Positive kernels for the spin-½ chain with Ising couplings 1/r³, short-range XX bonds and short-range Ising bonds

Each site n ∈ ℤ has a spin Sₙ of length ½ (ħ = 1), and

H = Σₙ Σᵣ J(r) SᶻₙSᶻₙ₊ᵣ + Σₙ [0.25 (SˣₙSˣₙ₊₁ + SʸₙSʸₙ₊₁) − 0.5 SᶻₙSᶻₙ₊₁],

with J(r) = 1/r³ for every r ≥ 1. Bound the ground-state energy per site, e, with no cut-off on the range.

Bounds are rounded outwards (lower ones down, upper ones up), and each term of a lower bound, such as the self-energy, is rounded down. Gaps and percentages come from the printed numbers.

For a block of ℓ adjacent spins with total spin T, let Q(ℓ) = (Tᶻ)² ≥ 0. Summed over positions, it holds each pair at distance r < ℓ with weight 2(ℓ − r), and each (Sᶻₙ)² with weight ℓ. Since J = 1, 1/8, 1/27, 1/64, 1/125, 1/216, … is convex, the numbers a(ℓ) = [J(ℓ − 1) − 2J(ℓ) + J(ℓ + 1)]/2 are positive: a(4) ≈ 0.00689, a(5) ≈ 0.00213, a(6) ≈ 0.000828, a(7) ≈ 0.000376, …. Per site, the sum of a(ℓ)Q(ℓ) over ℓ ≥ 4 is ½G(0) (Sᶻₙ)² + Σᵣ G(r) SᶻₙSᶻₙ₊ᵣ, where G equals J for r ≥ 3 and continues inwards along a straight line, G(2) = 101/1728, G(1) = 23/288 and G(0) = 175/1728. G is called a positive kernel because this operator is nonnegative. Odd blocks have half-integer spin and Q ≥ 1/4, so it is even at least (1/4)[a(5) + a(7) + …] ≥ 0.0006.

Taking that operator out of H leaves J − G = 265/288 at r = 1 and 115/1728 at r = 2, the short-range terms, and the self-energy −(175/3456) (Sᶻₙ)² = −175/13824. Apart from that constant, this is the sum of the translates of

K = (121/576) (Sᶻ₁Sᶻ₂ + Sᶻ₂Sᶻ₃) + (115/1728) Sᶻ₁Sᶻ₃ + (1/8) (Sˣ₁Sˣ₂ + Sʸ₁Sʸ₂ + Sˣ₂Sˣ₃ + Sʸ₂Sʸ₃),

and so at least K's lowest level per site. The sectors of K begin at −0.14791 for total Sᶻ = ±½ (3 states) and 841/6912 ≈ 0.122 for ±3/2 (1). So e ≥ −0.148 − 0.0127 + 0.0006 = −0.1601.

A matrix-product state of bond dimension 24, with blocks of over 49 spins bounded piecewise by Cauchy–Schwarz, gives e ≤ −0.1424. It has ⟨Q(4)⟩ = 0.21, ⟨Q(5)⟩ = 0.28, ⟨Q(6)⟩ = 0.23, ⟨Q(7)⟩ = 0.28 and ⟨Q(12)⟩ = 0.25. Its Σ a(ℓ)[⟨Q(ℓ)⟩ − min Q(ℓ)] over 4 ≤ ℓ ≤ 49 is 0.0018, which is 10% of the gap from −0.1424 down to −0.1601.

Using only blocks with ℓ ≥ 6 gives G(0), …, G(4) ≈ 0.0249, 0.0215, 0.0181, 0.0147, 0.01137, so J − G ≈ 0.9785, 0.1069, 0.0223, 0.0043. Sharing each remaining term unevenly among its copies on five spins gives

K = 0.06 Sᶻ₁Sᶻ₂ + 0.17925 Sᶻ₂Sᶻ₃ + 0.17925 Sᶻ₃Sᶻ₄ + 0.06 Sᶻ₄Sᶻ₅ + 0.02 Sᶻ₁Sᶻ₃ + 0.0669 Sᶻ₂Sᶻ₄ + 0.02 Sᶻ₃Sᶻ₅ + 0.01115 Sᶻ₁Sᶻ₄ + 0.01115 Sᶻ₂Sᶻ₅ + 0.0043 Sᶻ₁Sᶻ₅ + 0.04 (Sˣ₁Sˣ₂ + Sʸ₁Sʸ₂) + 0.085 (Sˣ₂Sˣ₃ + Sʸ₂Sʸ₃) + 0.085 (Sˣ₃Sˣ₄ + Sʸ₃Sʸ₄) + 0.04 (Sˣ₄Sˣ₅ + Sʸ₄Sʸ₅).

The sectors of K begin at −0.1470 for total Sᶻ = ±½, −0.090 for ±3/2 and 0.153 for ±5/2. So e ≥ −0.1470 − 0.0032 (self-energy) + 0.0001 (odd blocks) − 0.0001 (rounding of the couplings) = −0.1502.

Below, couplings that fit in a cluster are bounded by minimizing over density matrices with equal left and right marginals. The longer ones are each set to their least value, −0.25 J(r), or absorbed in a kernel that equals J at those distances. It is the straight line, or an optimized one that may hold any squares of weighted sums of 25 adjacent spins and reweight the odd blocks. A gap is the distance to −0.1424 as a fraction of |e| ≈ 0.1424.

spins | ΣJ beyond the cluster | bond by bond | gap | straight line | gap | optimized | gap | its time
3 | 0.077 | −0.176 | 24% | −0.160 | 12% | −0.160 | 12% | 0.1 s
4 | 0.040 | −0.173 | 21% | −0.160 | 12% | −0.160 | 12% | 0.1 s
5 | 0.024 | −0.156 | 9.6% | −0.1498 | 5.2% | −0.1497 | 5.1% | 0.2 s
6 | 0.016 | −0.155 | 8.8% | −0.1498 | 5.2% | −0.1497 | 5.1% | 0.3 s
7 | 0.012 | −0.1492 | 4.8% | −0.1465 | 2.9% | −0.14641 | 2.8% | 0.5 s
8 | 0.0088 | −0.1490 | 4.6% | −0.1465 | 2.9% | −0.14641 | 2.8% | 3 s

Altogether −0.14641 ≤ e ≤ −0.1424. The lower bound comes from the table's optimized entry for seven spins, by a separate certificate that is not printed. On eight spins the optimized kernel leaves a gap of 0.00401, 1.6 times smaller than the 0.0066 from bounding far bonds one by one. The kernels there, and the uncertified means of SᶻₙSᶻₙ₊ᵣ, are:

r | J | straight-line G | optimized G | mean with the optimized G | in the trial state
0 | – | 0.0066 | 0.0078 | – | –
1 | 1.0 | 0.0060 | 0.0074 | −0.164 | −0.164
2 | 0.13 | 0.0054 | 0.0069 | 0.085 | 0.086
3 | 0.037 | 0.0049 | 0.0062 | −0.081 | −0.076
4 | 0.016 | 0.0043 | 0.0053 | 0.071 | 0.064
5 | 0.0080 | 0.0037 | 0.0044 | −0.081 | −0.060
6 | 0.0046 | 0.0031 | 0.0035 | 0.085 | 0.055
7 | 0.0029 | 0.0025 | 0.0027 | −0.164 | −0.053